Magnetization steps of spins 1/2 on a triangulated polyhedron with 11 vertices

All 11 sites have spin s = 1/2. H = Σ J Sᵢ·Sⱼ over 27 bonds:
J = 1 on the path 1–2–…–11, 1–6, 1–7, 2–4, 2–6, 2–7, 2–10, 3–9, 3–10, 4–6, 4–9, 5–8, 5–9, 6–8, 7–10, 7–11, 8–11, 9–11
Bound the lowest energy E(S) of each total spin. With M the total Sᶻ, which M are provably the ground state's in H − hM?

Bounds on E(S) are rounded outwards (lower ones down, upper ones up), and the largest ε is rounded up. Gaps, steps and percentages come from the printed numbers.

The polarized state has E(11/2) = 27×0.25 = 6.75. A magnon Σ uᵢS⁻ᵢ lowers this by ε if εuᵢ = Σⱼ J sⱼ(uᵢ − uⱼ). Here Σⱼ J sⱼ is 1.5 on {1}, 3 on {2,6,7,9}, 2 on {3,5,11} and 2.5 on {4,8,10}, which leads to ε(ε³ − 8ε² + 20ε − 61/4)²(ε⁴ − 11ε³ + (173/4)ε² − (283/4)ε + 627/16) = 0. The largest ε is the top root of ε⁴ − 11ε³ + (173/4)ε² − (283/4)ε + 627/16, just under 3.9327. Magnons are bosons whose hard cores and SᶻSᶻ repulsion (J > 0) only raise the energy, so E(11/2 − k) ≥ 6.75 − 3.9327k, and ε is the saturation field.

For S = 5/2, split H − (81/32)M into solvable pieces, whose minima add up to a lower bound. S(A) sums the spins on the sites A, and a ⊗ b → c gives the sizes of two spins and of their sum. M′ is a piece's own M:
  (13/32) S₁·S₂ − (13/32)M′ is least at 1/2 ⊗ 1/2 → 0: (13/32)×(−3/4) − (13/32)×0 = −39/128; likewise S₁·S₆ and S₁·S₇
  (1/32) S₂·S(1,4) − (3/64)M′ is least at 1/2 ⊗ 1 → 1/2: (1/32)×(−1) − (3/64)×(1/2) = −7/128; likewise S₂·S(1,10), S₆·S(1,4), S₆·S(1,8), S₇·S(1,8) and S₇·S(1,10)
  (1/16) S₄·S(3,5) − (3/32)M′ is least at 1/2 ⊗ 1 → 1/2: (1/16)×(−1) − (3/32)×(1/2) = −7/64; likewise S₈·S(5,11) and S₁₀·S(3,11)
  (1/8) S₉·S(3,4,5,8,10,11) is least at 1/2 ⊗ 3 → 5/2: (1/8)×(−2) = −1/4
  (1/4) S(2,3,4)² − (3/4)M′ is least at spin 1/2: (1/4)×(3/4) − (3/4)×(1/2) = −3/16; likewise S(2,3,10)², S(4,5,6)², S(5,6,8)², S(7,8,11)² and S(7,10,11)²
  (15/64) S(2,4,6)² is least at spin 1/2: (15/64)×(3/4) = 45/256; likewise S(2,7,10)² and S(6,7,8)²
  (7/32) S(3,4,9)² − (27/64)M′ is least at spin 1/2: (7/32)×(3/4) − (27/64)×(1/2) = −3/64; likewise S(3,9,10)², S(4,5,9)², S(5,8,9)², S(8,9,11)² and S(9,10,11)²
  (17/64) S(1,2,6,7)² − (17/32)M′ is least at spin 0: (17/64)×0 − (17/32)×0 = 0
Bonds in several pieces get their full J: 17/32 + 13/32 + 2×1/32 = 1 on 1–2; 2×1/2 = 1 on 2–3; 1/2 + 15/32 + 1/32 = 1 on 2–4; 17/32 + 15/32 = 1 on 2–6; 1/2 + 7/16 + 1/16 = 1 on 3–4; 2×7/16 + 1/8 = 1 on 3–9, 4–9 (and bonds equivalent by symmetry). The pieces' fields total 17/32 + 3×13/32 + 6×3/64 = 65/32 on 1; 2×3/4 + 17/32 + 13/32 + 2×3/64 = 81/32 on 2, 6, 7; 2×3/4 + 2×27/64 + 2×3/32 = 81/32 on 3, 5, 11; 2×3/4 + 2×27/64 + 3/32 + 2×3/64 = 81/32 on 4, 8, 10; 6×27/64 = 81/32 on 9. The field missing on single spins costs at most (1/2)×(1/2) = 1/4. Subtract the squares' s(s+1) terms, 2229/256. The sum is −3×39/128 − 6×7/128 − 3×7/64 − 1/4 − 6×3/16 + 3×45/256 − 6×3/64 − 1/4 − 2229/256 = −373/32, so at M = S, E(S) ≥ −373/32 + (81/32)S.

A moment bound minimizes ⟨H⟩ requiring only ⟨O†O⟩ ≥ 0 for spin polynomials O of a given degree (at degree 3, scalars and vectors on connected sites), and that S² acts as S(S+1) in the moments used. From degree 2 it also uses two facts about a sector's lowest state: ⟨[H, Sᵢ·Sⱼ×Sₖ]⟩ = 0, and ⟨[O, [H, O]]⟩ ≥ 0 for O = Σ c Sᵢ·Sⱼ. At S = 5/2 the sizes are 16 (<0.1 s), 208 (0.1 s) and 1266 (2 s) moments. Certified bounds on E(S), with the pieces retuned for each S:
S | multiplets | magnons ≥ | pieces ≥ | degree 1 ≥ | degree 2 ≥ | degree 3 ≥ | trial ≤
9/2 | 10 | 2.817 | 2.412 | −2.437 | 2.768 | 2.817 | 2.818
7/2 | 44 | −1.116 | −1.924 | −5.197 | −0.640 | −0.547 | −0.538
5/2 | 110 | −5.049 | −5.329 | −7.077 | −3.139 | −3.026 | −2.997
3/2 | 165 | −8.981 | −6.750 | −8.249 | −4.729 | −4.565 | −4.500
1/2 | 132 | −12.914 | −6.750 | −8.697 | −5.471 | −5.265 | −5.213

Relative to the spectrum's width, about 6.75 + 5.213 = 11.963, the worst gaps to the trial energies are 64% for magnons (at S = 1/2), 19% for pieces (at S = 5/2), 44% for degree 1 (at S = 9/2), 2.2% for degree 2 (at S = 1/2) and 0.54% for degree 3 (at S = 3/2).

M = S is lowest wherever its trial energy − hS is below the lower bound − hS′ of every other spin S′. That proves these steps below saturation:
  M = 1/2 between h = 0 and −4.565 + 5.213 = 0.648
  M = 3/2 between h = −4.5 + 5.265 = 0.765 and −3.026 + 4.5 = 1.474
  M = 5/2 between h = −2.997 + 4.565 = 1.568 and −0.547 + 2.997 = 2.45
  M = 7/2 between h = −0.538 + 3.026 = 2.488 and 2.817 + 0.538 = 3.355
  M = 9/2 between h = 2.818 + 0.547 = 3.365 and 6.75 − 2.818 = 3.932
The widest of these, at 5/11 of the full M, spans 22% of the saturation field.